3-state Potts model on the diamond lattice, with J₁, J₂, J₃, J₅ and J₆

The infinite diamond lattice has sites (0,0,0), (1,1,1), repeated with periods (2,2,0), (2,0,2) and (0,2,2), with metric R² = x² + y² + z². Each site has one of 3 colours s, and H = Σ J δ(sᵢ, sⱼ), counting each pair once, with couplings labelled by symmetry class.

class | R² | example | pairs per site
1 | 3 | (0,0,0) to (1,1,1) | 2
2 | 8 | (0,0,0) to (2,2,0) | 6
3 | 11 | (0,0,0) to (−3,1,1) | 6
5 | 19 | (0,0,0) to (3,3,1) | 6
6 | 24 | (0,0,0) to (4,2,2) | 12

Bound the ground-state energy per site, E₀, for (J₁, J₂, J₃, J₅, J₆) = (20, 10, 8, 2, −9) and (3, 3, 1, 1, 2).

With spatial averages P = ⟨δ(sᵢ, sⱼ)⟩, the energy per site is E = 2J₁P₁ + 6J₂P₂ + 6J₃P₃ + 6J₅P₅ + 12J₆P₆. An inequality that holds in every state of a small cluster can be averaged over all the cluster's symmetry images. That makes it a linear constraint on these moments in any configuration, periodic or not. Below, a, b, c, … are the values on a cluster's sites, in order, and brackets give the classes of their pairs. Each step adds a constraint that the last optimum violates, and minimizes E again. The steps were picked from a wider search, with the final certificate known.

For (20, 10, 8, 2, −9), E = 40P₁ + 60P₂ + 48P₃ + 12P₅ − 108P₆. Term by term, E ≥ −108 at the moments (P₁, P₂, P₃, P₅, P₆) = (0, 0, 0, 0, 1).
On the triangle a (0,0,0), b (2,2,0), c (4,−2,2) [ab in class 2; ac, bc in 6], weights 1, 1, −1 give ⟨Σ N²⟩ = 3 + 2P₂ − 4P₆ ≥ 1, or L₁ = 1 + P₂ − 2P₆ ≥ 0. Here N is the total weight of the sites of one colour, and 3 integers with a given sum have the least Σ N² when as equal as possible. It was −1 at the last optimum; now linear programming gives E ≥ −54 at (0, 0, 0, 0, 1/2).
On the tetrahedron a (3,1,−1), b (2,−2,0), c (0,0,0), d (1,1,1) [cd in 1; ad, bc in 2; ab, ac, bd in 3], unit weights give ⟨Σ N²⟩ = 4 + 2P₁ + 4P₂ + 6P₃ ≥ 4+1+1, or L₂ = −1 + P₁ + 2P₂ + 3P₃ ≥ 0. It was −1; now E ≥ −51 at (0, 1/2, 0, 0, 3/4).
On a (2,0,−2), b (1,−1,−1), c (4,0,0), d (2,2,0), e (1,1,1), f (0,−2,2) [ab, de in 1; ac, ad, be, cd in 2; ae, bc, bd, bf, ce, ef in 3; af, cf, df in 6], weights 1, 1, 1, 1, 1, −1 give ⟨Σ N²⟩ = 6 + 4P₁ + 8P₂ + 4P₃ − 6P₆ ≥ 4+1+1, or L₃ = 2P₁ + 4P₂ + 2P₃ − 3P₆ ≥ 0. It was −1/4; now E ≥ −252/5 at (0, 3/5, 0, 0, 4/5).
On the octahedron a (1,−1,−1), b (2,−2,0), c (0,0,0), d (3,−1,1), e (1,1,1), f (2,0,2), with [ab] for δ(a, b), add these lines, whose means follow the arrows:
  2([ab] + [ac] + [bd] + [ce] + [df] + [ef]) → 12P₁
  [ad] + [ae] + [bc] + [bf] + [cf] + [de] → 6P₂
  2([af] + [be] + [cd]) → 6P₃
Over 3⁶ states the least sum is 4, so L₄ = −2 + 6P₁ + 3P₂ + 3P₃ ≥ 0. It was −1/5; now E ≥ −50 at (0, 2/3, 0, 0, 5/6).
The certificate is E + 50 = 54L₁ + 2L₄ + 28P₁ + 42P₃ + 12P₅, in which no term is negative. From above, a search of periodic cells suggests colour 1 where 2x + z ≡ 0, 2 mod 8; colour 2 for 4, 6; otherwise colour 3 (8-site cell). Per cell 0 of 16, 32 of 48, 0 of 48, 0 of 48 and 80 of 96 pairs are alike, which matches the optimum, so E₀ = −50.
Relative to the ordering energy (a uniformly random configuration’s energy minus this one’s), 52/3 + 50 = 202/3, the gap went 86%, 5.9%, 1.5%, 0.59%, 0, and dropping one constraint reopens it to 19% (L₁) or 0.59% (L₄). For general couplings the multipliers are −6J₆ on L₁, 2J₂ + 2J₆ on L₄, 2J₁ − 12J₂ − 12J₆ on P₁, 6J₃ − 6J₂ − 6J₆ on P₃ and 6J₅ on P₅. Varying J₃ alone, the proof holds for J₃ ≥ 1.

For (3, 3, 1, 1, 2), E = 6P₁ + 18P₂ + 6P₃ + 6P₅ + 24P₆. With L₁ to L₄, E ≥ 14/5 at (1/5, 0, 4/15, 0, 0).
On the tetrahedron a (0,−2,−2), b (4,0,0), c (2,2,0), d (2,0,2) [bc, bd, cd in 2; ab, ac, ad in 6], unit weights give ⟨Σ N²⟩ = 4 + 6P₂ + 6P₆ ≥ 4+1+1, or L₅ = −1 + 3P₂ + 3P₆ ≥ 0. It was −1; now E ≥ 36/5 at (2/15, 1/3, 1/15, 0, 0).
On the tetrahedron a (0,2,−2), b (−2,−2,0), c (1,1,1), d (2,0,2) [cd in 1; ac in 3; bc in 5; ab, ad, bd in 6], unit weights give ⟨Σ N²⟩ = 4 + 2P₁ + 2P₃ + 2P₅ + 6P₆ ≥ 4+1+1, or L₆ = −1 + P₁ + P₃ + P₅ + 3P₆ ≥ 0. It was −4/5; now E ≥ 180/19 at (10/57, 7/57, 11/57, 0, 4/19).
On the tetrahedron a (3,−3,−1), b (0,0,0), c (1,1,1), d (2,0,2) [bc, cd in 1; bd in 2; ab, ad in 5; ac in 6], unit weights give ⟨Σ N²⟩ = 4 + 4P₁ + 2P₂ + 4P₅ + 2P₆ ≥ 4+1+1, or L₇ = −1 + 2P₁ + P₂ + 2P₅ + P₆ ≥ 0. It was −6/19; now E ≥ 108/11 at (1/3, 5/33, 4/33, 0, 2/11).
On the tetrahedron a (1,3,−1), b (0,0,0), c (3,−1,1), d (4,2,2) [ab, bc, cd in 3; ad in 5; ac, bd in 6], unit weights give ⟨Σ N²⟩ = 4 + 6P₃ + 2P₅ + 4P₆ ≥ 4+1+1, or L₈ = −1 + 3P₃ + P₅ + 2P₆ ≥ 0. It was −3/11; now E ≥ 10 at (1/6, 1/6, 1/6, 1/6, 1/6).
On a (4,2,−2), b (1,−1,−1), c (2,−2,0), d (0,0,0), e (3,−1,1), f (1,1,1), g (2,0,2) [bc, bd, ce, df, eg, fg in 1; be, bf, cd, cg, dg, ef in 2; bg, cf, de in 3; ab, ae, af in 5; ac, ad, ag in 6], weights 2, 1, 1, 1, 1, 1, 1 give ⟨Σ N²⟩ = 10 + 12P₁ + 12P₂ + 6P₃ + 12P₅ + 12P₆ ≥ 9+9+4, or L₉ = −2 + 2P₁ + 2P₂ + P₃ + 2P₅ + 2P₆ ≥ 0. It was −1/2; now E ≥ 120/11 at (5/33, 8/33, 4/33, 5/11, 1/11).
On a (−1,1,−1), b (1,3,−1), c (0,0,0), d (2,2,0), e (−1,−1,1), f (3,3,1), g (2,0,2), k (0,2,2), l (1,−1,3), m (3,1,3), add:
  3([ac] + [bd] + [ce] + [df] + [gl] + [gm]) → 18P₁
  2([cd] + [cg] + [ck] + [dg] + [dk] + [gk]) → 12P₂
  3([ad] + [ak] + [bc] + [bk] + [cl] + [dm] + [eg] + [ek] + [fg] + [fk] + [kl] + [km]) → 36P₃
  3([ag] + [bg] + [cf] + [cm] + [de] + [dl]) → 18P₅
  7([af] + [al] + [be] + [bm] + [em] + [fl]) → 42P₆
Over 3¹⁰ states the least sum is 26, so L₁₀ = −13 + 9P₁ + 6P₂ + 18P₃ + 9P₅ + 21P₆ ≥ 0. It was −2; now E ≥ 124/11 at (1/22, 3/11, 10/33, 31/66, 2/33).
The certificate is E − 124/11 = (50/11)L₅ + (12/11)L₆ + (18/11)L₉ + (2/11)L₁₀. Take colour 1 where z ≡ 0, 1 mod 6; colour 2 for 2, 3; otherwise colour 3 (6-site cell). Per cell 6 of 12, 12 of 36, 12 of 36, 6 of 36 and 0 of 72 pairs are alike, and the moments are (1/2, 1/3, 1/3, 1/6, 0), so 124/11 ≤ E₀ ≤ 12. The gap, (18/11)·(1/3) + (2/11)·1 = 8/11, comes from L₉ = 1/3 and L₁₀ = 1. The search did not close it.
Relative to the ordering energy, 20 − 12 = 8, the gap went 115%, 60%, 32%, 27%, 25%, 14%, 9.1%, and dropping one constraint widens it to 64% (L₅), 11% (L₆), 15% (L₉) or 14% (L₁₀). The simpler choice of colour 1 where y ≡ 0 mod 4; colour 2 for 2; otherwise colour 3 (4-site cell) has moments (0, 2/3, 0, 0, 2/3), so the certificate's nonzero terms are L₅ = 3, L₆ = 1, L₉ = 2/3 and L₁₀ = 5, and it lies (50/11)·3 + (12/11)·1 + (18/11)·(2/3) + (2/11)·5 = 184/11 above the lower bound.

The searches whose results were kept took 0.3 s, with candidate clusters and inequalities already listed.